Weighted clusters for the spin-1/2 Heisenberg model on a bond-depleted face-centred cubic lattice, J = (1, 1, 1)

Spins 1/2 sit on an infinite face-centred cubic lattice with 1/3 of its bonds removed. Its 3D cell has two sites (A1, A2), and A1(1,0,0) is A1 shifted by (1,0,0) cells. Each cell's eight bonds form three symmetry classes:
class 1, J₁ = 1: A1–A1(1,0,0), A2–A2(0,1,0) (making chains)
class 2, J₂ = 1: A1–A2(1,0,0), A1–A2(0,1,0), A1–A2(1,0,−1), A1–A2(0,1,−1) (making sheets)
class 3, J₃ = 1: A1–A2, A1–A2(1,1,−1) (making chains)
H = Σ J Sᵢ·Sⱼ counts each bond once, with ħ = 1. Bound the ground-state energy per site, e.

Bounds are rounded outwards (lower ones down, upper ones up), and a tiny safety margin can shift even round values. Unless stated otherwise, gaps and percentages come from the printed numbers.

Let c₁, c₂, c₃ be the means of ⟨S·S⟩ over each class. Then e = c₁ + 2c₂ + c₃. Adding angular momenta shows 4c₂ ≥ −3/2 on a four-arm star (A1, A2(1,0,0), A2(0,1,0), A2(1,0,−1), A2(0,1,−1)) and c₁ + c₂ + c₃ ≥ −3/4 on a triangle (A1, A2, A2(0,1,0)). Multiplying by 0.25 and 1 and summing gives e ≥ −1.1250.

Any state bounds e from above. These repeat a unit along the given cell vectors, perhaps with commuting or disjoint gates on top, so that interval arithmetic can evaluate them on the infinite lattice.
optimized unit | repeated by | e ≤
two unentangled spins | (1,0,0) (0,1,0) (0,0,1) | −0.5 + 10⁻⁶
two spins with 8 commuting gates exp(−iθSᶻSᶻ), one a bond, in local axes | (1,0,0) (0,1,0) (0,0,1) | −0.6723
one 16-site cluster | (2,−1,1) (1,2,0) (1,−1,−1) | −0.6283
one 16-site cluster joined by four 4-site gates | (2,−1,0) (1,2,−1) (1,1,1) | −0.6705

For Anderson's cluster bound, spread one cell's total couplings, 2 for c₁, 4 for c₂ and 2 for c₃, over the matching terms in a cluster, to make an operator W. Averaged over its symmetry copies, ⟨W⟩ = 2e in the ground state, so e ≥ λ/2 for its lowest eigenvalue λ. The weights can be tuned, and other terms added with weights that cancel over equivalent places, since neither changes that average. These are five of 46 clusters tried with tuned weights, each the best trade-off of bound and simplicity in its size range, except IV, picked as a weaker contrast:
I, a triangle with two of its 16 neighbours: A1, A2, A2(0,1,0), A1(−1,0,0), A1(−1,0,1)
II, a class-3 bond with six of its twelve neighbours: A1, A2, A1(−1,0,0), A2(0,1,0), A1(−1,0,1), A2(0,1,−1), A1(0,−1,1), A2(1,0,−1)
III, A1 with its eight neighbours and two further sites: A1, A1(1,0,0), A1(−1,0,0), A2, A2(1,1,−1), A2(0,1,0), A2(1,0,−1), A2(1,0,0), A2(0,1,−1), A1(0,1,0), A1(0,−1,0)
IV, a class-2 square with eight of its 20 neighbours: A1, A2(1,0,0), A1(0,0,1), A2(0,1,0), A2, A2(1,1,0), A1(1,0,0), A1(−1,0,1), A1(0,1,0), A1(0,−1,1), A2(0,0,1), A2(1,1,−1)
V, A1 with its eight neighbours and four further sites: A1, A1(1,0,0), A1(−1,0,0), A2, A2(1,1,−1), A2(0,1,0), A2(1,0,−1), A2(1,0,0), A2(0,1,−1), A1(0,1,0), A1(0,−1,0), A1(1,−1,0), A1(−1,1,0)

The table has certified lower bounds on e, with the number of free weights in brackets. The gap is from a row's best bound to the best trial state's energy, relative to that energy's magnitude, 0.6723.
cluster | sites | bonds by class | equal weights | tuned weights | added pair terms | added four-site terms | gap | seconds
I | 5 | 2+3+2 | −1.2360 | −1.0764 (4) | none free | none free | 60% | <0.1
II | 8 | 2+6+3 | −1.1186 | −0.9662 (3) | −0.9654 (4) | none free | 44% | 0.2
III | 11 | 4+8+6 | −1.1112 | −0.8475 (6) | −0.8392 (12) | −0.8369 (33) | 24% | 2
IV | 12 | 4+12+8 | −1.1348 | −1.0369 (9) | −1.0362 (18) | not run | 54% | 0.6
V | 13 | 6+12+6 | −1.0324 | −0.8463 (9) | −0.8329 (20) | not run | 24% | 2
On V, tuned weights close 52% of the gap from −1.0324 and added pair terms 3.7%. The 11 sites of III beat the 12 of IV by 0.1993.

Number the sites of III from 1 to 11. Each row's terms share its weight evenly.
for | terms | equal weight | mean in a ground state of that W | tuned weight
c₁ | 1–2, 1–3 | 1 | −0.024 | 1.291
c₁ | 4–6, 5–7 | 1 | −0.256 | 0.709
c₂ | 1–6, 1–7 | 1 | −0.207 | 1.965
c₂ | 1–8, 1–9 | 1 | −0.337 | 1.979
c₂ | 2–5, 3–4 | 1 | −0.484 | 0.05
c₂ | 4–11, 5–10 | 1 | −0.368 | 0.006
c₃ | 1–4, 1–5 | 2/3 | −0.036 | 1.285
c₃ | 2–8, 3–9 | 2/3 | −0.289 | 0.715
c₃ | 6–10, 7–11 | 2/3 | −0.494 | 0
Equal weights let c₂ be −0.484 on 2–5 but −0.207 on the equivalent 1–6. Tuning gives these two terms the weights 0.025 and 0.98, and both means become −0.316 in a mixture of the tuned W's lowest states. For total Sᶻ = 1/2, 3/2, 5/2, 7/2, 9/2, W's lowest levels are −1.6952, −1.6949, −1.6949, −1.6923, −1.6900, and no other sector goes below the least of them. With these rounded weights, interval Cholesky factorization proves W ≥ −1.6952, so e ≥ −0.8476. The table's −0.8475 comes from a separate certificate, with the weights tuned to seven decimals.

That optimum still tells apart operators that the lattice makes equivalent. Added terms equalize the sets (a), (b) and (c) in turn, each the best of up to four tried, using three of the six further free weights.
set | added terms | mean just before its turn | weight
(a) | S·S on 2–7, 3–6 | 0.192 | 0.35
(a) | S·S on 8–11, 9–10 | −0.097 | −0.35
(b) | S·S on 2–6, 3–7 | 0.019 | 0.05
(b) | S·S on 8–10, 9–11 | −0.048 | −0.05
(c) | S·S on 2–4, 3–5 | 0.114 | −0.04
(c) | S·S on 4–10, 5–11 | 0.153 | 0.04
The nine earlier weights are now 1.41, 0.59, 1.84, 1.87, 0.21, 0.08, 1.28, 0.55, 0.17. With this rounding, W ≥ −1.6805, so e ≥ −0.8403, a gain of 0.0073. With unrounded weights, the three steps bring 79%, 15% and 6% of the gain. The table's −0.8392 comes from a separate certificate, with all twelve free weights tuned to seven decimals.

The best lower bound is the table's entry for V with added pair terms, whose certificate isn't printed. So −0.8329 ≤ e ≤ −0.6723, which is 0.1723 to 0.3329 below the unentangled state's −0.5. Diagonalizing 20 sites with periods (2,−1,0) (1,2,0) (0,0,2) gives an uncertified −0.7436.
uncertified mean | optimum of cluster V | best trial state | difference × coefficient in e
c₁ | −0.1014 | 0.2025 | 0.3039
c₂ | −0.3137 | −0.2979 | 0.0316
c₃ | −0.1041 | −0.2790 | −0.1749
The last column adds up to 0.1606, which is cluster V's gap.

Retuning cluster V, without added terms, at other values of J₂ gives these bounds, beside its uncertified means:
J₂ | e ≥ | c₁ | c₂ | c₃
0.25 | −0.6251 | −0.35 | 0.14 | −0.35
0.5 | −0.6145 | −0.27 | −0.08 | −0.27
0.75 | −0.7030 | −0.17 | −0.25 | −0.17
1.25 | −1.0113 | −0.08 | −0.34 | −0.08
1.5 | −1.1851 | −0.06 | −0.35 | −0.06
2 | −1.5438 | −0.04 | −0.36 | −0.05
Used as a trial state at another J₂, the original ground state has energy e + (2c₂)(J₂ − 1), which can't be below that row's bound. Since e ≤ −0.6723, J₂ = 2 gives c₂ ≥ (−1.5438 + 0.6723)/2 ≥ −0.436 and J₂ = 0.5 gives c₂ ≤ (−0.6145 + 0.6723)/(−1) ≤ −0.057.